Contact forces on a line: energy bounds for AABB and AAABB with masses 2 : 1

Particles on a continuous line, at zero total momentum, have H = Σpᵢ²/2mᵢ − Σgᵢⱼ δ(xᵢ − xⱼ), with ħ = 1, masses m_A = 2 and m_B = 1, and couplings g_AA = 1, g_AB = 2 and g_BB = 0. Like particles are bosons. Bound the bottom E of the spectrum of AABB and AAABB, and test its stability.

Bounds given as decimals are rounded outwards (lower ones down, upper ones up), and decimal values of ε down. Percentages come from the printed numbers.

Pairs. If the kinetic energy is shared out as Σaᵢⱼpᵢⱼ², with pᵢⱼ conjugate to xᵢ − xⱼ, each attractive pair contributes at least −g²/4a. With μ the reduced mass, the naive a = 1/[2μ(N − 1)], for N particles, drops the pairs' overall motion, and Hall and Post's a = (mᵢ + mⱼ)/(2μΣm) does not. Their optimized version also mixes spectators' momenta into each pᵢⱼ (particles are numbered alphabetically). Percentages are gaps to the best upper bound, relative to its size.
For AABB, the attractive pairs AA and AB get a = (1/6, 1/4) and E ≥ −3/2 + 4 × (−4) = −35/2 (111%), or a = (1/3, 3/8) and E ≥ −3/4 + 4 × (−8/3) = −137/12 (38%). With p₁₂ = (p₁ − p₂)/2 and p₁₃ = (p₁ − p₃)/2 + (11/98)p₂ + (11/49)p₄, the shares can be a = (0.21383, 0.47582), rounded down, and E ≥ −9.576 (15%).
For AAABB, the attractive pairs AA and AB get a = (1/8, 3/16) and E ≥ 3 × (−2) + 6 × (−16/3) = −38 (124%), or a = (1/4, 9/32) and E ≥ 3 × (−1) + 6 × (−32/9) = −73/3 (43%). With p₁₂ = (p₁ − p₂)/2 and p₁₄ = (p₁ − p₄)/2 + (3/35)(p₂ + p₃) + (6/35)p₅, the shares can be a = (0.1645, 0.3688), rounded down, and E ≥ −20.83 (23%).

Orderings. Cut space into the orderings of the particles, and split each contact's g into shares y and y′ for the two orderings that meet there. In one ordering, give the particles numbers u that step up by y from left to right. Completing the squares |∂ᵢΨ + 2mᵢuᵢΨ|², with Σmu shifted to 0, absorbs those shares and leaves the energy ε = −2[Σmu² − (Σmu)²/Σm], so E ≥ min ε. One choice is y = g/2. Another is Barta's, 2mᵢuᵢ = −∂ᵢ ln ψ for ψ = exp(−Σκᵢⱼ|xᵢ − xⱼ|) with κ = μg, and then ε is ψ's local energy. Mirror images are counted together.
For AABB, κ = 1 (AA), 4/3 (AB) and 0 (BB).
ordering | ε for y = g/2 | 2mu from ψ | its ε
AABB | −14/3 | −11/3, −5/3, 8/3, 8/3 | −67/6
ABAB | −44/3 | −11/3, 0, 1, 8/3 | −43/6
ABBA | −8 | −11/3, 0, 0, 11/3 | −121/18
BAAB | −27/4 | −8/3, −1, 1, 8/3 | −137/18
Halving is limited by ABAB, where u = (0, 1, 2, 3) and E ≥ −2[18 − 8²/6] = −44/3 (77%). Barta's choice is limited by AABB, and gives E ≥ −67/6 (35%).
For AAABB, κ = 1 (AA), 4/3 (AB) and 0 (BB).
ordering | ε for y = g/2 | 2mu from ψ | its ε
AAABB | −35/4 | −14/3, −8/3, −2/3, 4, 4 | −70/3
AABAB | −99/4 | −14/3, −8/3, 4/3, 2, 4 | −154/9
AABBA | −59/4 | −14/3, −8/3, 4/3, 4/3, 14/3 | −130/9
ABAAB | −351/16 | −14/3, −4/3, 0, 2, 4 | −46/3
ABABA | −36 | −14/3, −4/3, 0, 4/3, 14/3 | −38/3
BAAAB | −11 | −4, −2, 0, 2, 4 | −18
Halving is limited by ABABA, where u = (0, 1, 2, 3, 4) and E ≥ −2[50 − 16²/8] = −36 (112%). Barta's choice is limited by AAABB, and gives E ≥ −70/3 (37%).

Best shares. Maximizing min ε, with y + y′ ≥ g at each contact, is a convex problem, whose solution is rounded here. The last column compares its multipliers with the orderings' probabilities in the best one-term trial state, each rounded so that they add up to 1. For AABB:
ordering | y | ε | probability
AABB | 0.5, 1.465, 0 | −8.344 | 0.314 / 0.275
ABAB | 0.849, 0.535, 0.979 | −8.351 | 0.335 / 0.352
ABBA | 1.021, 0, 1.021 | −8.340 | 0.112 / 0.125
BAAB | 1.151, 0.5, 1.151 | −8.352 | 0.239 / 0.248
So E ≥ −8.352, and with six decimals in y, E ≥ −8.348 (0.61%, 0.05 s).
For AAABB:
ordering | y | ε | probability
AAABB | 0.5, 0.5, 1.742, 0 | −17.08 | 0.200 / 0.172
AABAB | 0.5, 1.132, 0.258, 1.194 | −17.10 | 0.204 / 0.199
AABBA | 0.5, 1.302, 0, 0.806 | −17.09 | 0.140 / 0.154
ABAAB | 0.558, 0.868, 0.5, 1.323 | −17.09 | 0.225 / 0.234
ABABA | 0.677, 0.698, 0.698, 0.677 | −17.08 | 0.079 / 0.090
BAAAB | 1.442, 0.5, 0.5, 1.442 | −17.09 | 0.152 / 0.151
So E ≥ −17.10, and with six decimals in y, E ≥ −17.09 (0.71%, 0.03 s).

Upper bounds. The state exp(−Σ c × gap between neighbours) is continuous if each rate c depends only on the two groups that the gap separates, and an ordering then has weight Π1/c, as does its mirror image.
For AABB, ψ has c = 11/3 (A|ABB), 8/3 (B|AAB), 16/3 (AA|BB) and 11/3 (AB|AB), and the weighted mean of its ε gives E ≤ −8.223. Rates (3.8, 2.7, 5, 3.9) give −8.270, and a sum of six such terms gives −8.297 (2.6 s).
For AAABB, ψ has c = 14/3 (A|AABB), 4 (B|AAAB), 22/3 (AA|ABB), 6 (AB|AAB) and 8 (BB|AAA), and the weighted mean of its ε gives E ≤ −16.81. Rates (4.9, 3.8, 7.4, 6.3, 7.3) give −16.94, and a sum of six such terms gives −16.97 (0.9 s).

Result. The same method bounds the fragments, whose energies are the break-up thresholds. For AABB, −8.348 ≤ E ≤ −8.297. The thresholds obey E(AAB) ≥ −4.217, E(ABB) ≥ −2.746, E(AB) + E(AB) ≥ −2.667 and E(BB) + E(AA) ≥ −0.500, so AABB is stable by at least 4.0. For AAABB, −17.09 ≤ E ≤ −16.97. The thresholds obey E(AAAB) ≥ −9.12, E(AABB) ≥ −8.35, E(AAB) + E(AB) ≥ −5.55 and E(ABB) + E(AA) ≥ −3.25, and the rest are no lower than the last, so AAABB is stable by at least 7.8.